Partition function of an Ising ferromagnet on a random graph

Spins σ = ±1 on sites a to j have H = −ΣJσσ′ over 20 bonds.
J = 1: ah, be, bg, ch, eh, fj, hi
J = 2: ab, cd, cf, dh, ef, ej
J = 3: bf, ce, di, fg, fh, gh, gi
Bound ln Z at kT = 6.

Bounds are rounded outwards (lower ones down, upper ones up), and the gaps between them come from the printed numbers.

As a trial state, keep only the tree ab, bf, ce, di, ef, ej, fh, gh, gi. Correlations multiply along it, with t₁ = tanh(1/6) = 0.1651, t₂ = tanh(1/3) = 0.3215 and t₃ = tanh(1/2) = 0.4621, so the other bonds' J⟨σσ⟩ are: ah via bf, t₂t₃²; be via f, t₂t₃; bg via fh, t₃³; cd via efhgi, 2t₂t₃⁵; cf via e, 2t₂t₃; ch via ef, t₂t₃²; dh via ig, 2t₃³; eh via f, t₂t₃; fg via h, 3t₃²; fj via e, t₂²; hi via g, t₃². Gibbs–Bogoliubov adds (t₂² + 4t₂t₃ + 4t₃² + 2t₂t₃² + 3t₃³ + 2t₂t₃⁵)/T to 10 ln 2 + 3 ln cosh(1/3) + 6 ln cosh(1/2), so ln Z ≥ 8.148. Retuning the tree's correlations gives 8.574, with ef moving most, to 0.81.

If a random tree contains each bond with probability ρ, then H is the mean of tree models with couplings J/ρ, and convexity bounds ln Z from above. With the three trees
ah, be, bg, ch, dh, ej, fg, gh, hi
ab, bf, cd, ce, ef, eh, fg, fj, gi
ab, bf, ce, cf, di, ej, fh, gh, gi
equally likely, ln Z ≤ 10 ln 2 + (11/3) ln cosh(1/2) + (10/3) ln cosh(3/4) + (4/3) ln cosh(1) + (2/3) ln cosh(3/2) ≤ 9.382. Weighting all spanning trees by Π|J| makes ρ = |J| times the effective resistance: it runs from about 0.21 on ch to about 0.72 on ab. The unrounded values give 9.341.

Any n sites can hold Σρ ≤ n − 1, and within that limit the best ρ evens out |J|/ρ. Taking the densest part each time, and then contracting it, gives the bonds among b, c, d, e, f, g, h, i, with Σ|J| = 34 for seven tree bonds; then ab, ah, ej, fj, with Σ|J| = 6 for two tree bonds. So ln Z ≤ 10 ln 2 + 7 ln cosh(17/21) + 2 ln cosh(1/2) ≤ 9.252, whatever the signs.

Splitting Z by the relative signs of some spins merges them into one, which feels the sum of their fields. Each line bounds one branch's ln Z with its own best ρ, after any constant ΣJσσ′/T among the merged spins.
c = h: field a + 4d + 4e + 5f + 3g + i; 1/6 + 9 ln 2 + 3 ln cosh(17/18) + 2 ln cosh(11/12) + ln cosh(5/6) + 2 ln cosh(1/2) ≤ 8.879
c = −h: field −a + 2e − f − 3g − i; −1/6 + 9 ln 2 + 5 ln cosh(2/3) + 3 ln cosh(1/2) ≤ 7.470
c = h = f: field a + 3b + 4d + 6e + 6g + i + j; 1 + 8 ln 2 + 2 ln cosh(1) + 2 ln cosh(11/12) + ln cosh(5/6) + 2 ln cosh(1/2) ≤ 8.710
c = h = −f: field a − 3b + 4d + 2e + i − j; −2/3 + 8 ln 2 + 2 ln cosh(2/3) + 2 ln cosh(7/12) + 3 ln cosh(1/2) ≤ 5.977
c = −h = f: field −a + 3b + 4e − i + j; −1/3 + 8 ln 2 + 2 ln cosh(2/3) + 4 ln cosh(1/2) + ln cosh(1/3) ≤ 6.162
c = −h = −f: field −a − 3b − 6g − i − j; 8 ln 2 + ln cosh(1) + 2 ln cosh(2/3) + 2 ln cosh(1/2) + 2 ln cosh(1/3) ≤ 6.744
The table sums Z over these branches and those of further splits, giving each its own retuned tree for the lower bound. The spins are picked greedily for the upper bound, in an untimed search. Gaps are relative to ln Z − 10 ln 2, which by enumeration is 1.865.
spins merged | ln Z ≥ | ln Z ≤ | gap | time
ch | 8.701 | 9.098 | 21% | 0.09 s
chf | 8.733 | 8.960 | 12% | 0.2 s
chfi | 8.778 | 8.878 | 5.4% | 0.3 s
chfib | 8.791 | 8.811 | 1.1% | 0.3 s
chfibe | 8.796 | 8.797 | 0.054% | 0.06 s

Of eleven rings of 3 bonds, none is frustrated; of 21 rings of 4 bonds, none is frustrated. Enumeration gives the levels −40 (×2), −34 (×4), −28 (×4), −26 (×6), … and ln Z = 8.796. Bethe's choice ρ = 1 gives 8.196, which the bounds already show to be too low. At other temperatures, without branching, ln Z is bounded as follows.
T | tree ≥ | exact | reweighted ≤
24 | 6.99 | 7.02 | 7.09
12 | 7.21 | 7.32 | 7.56
3 | 14.33 | 14.35 | 14.55
3/2 | 27.39 | 27.40 | 27.41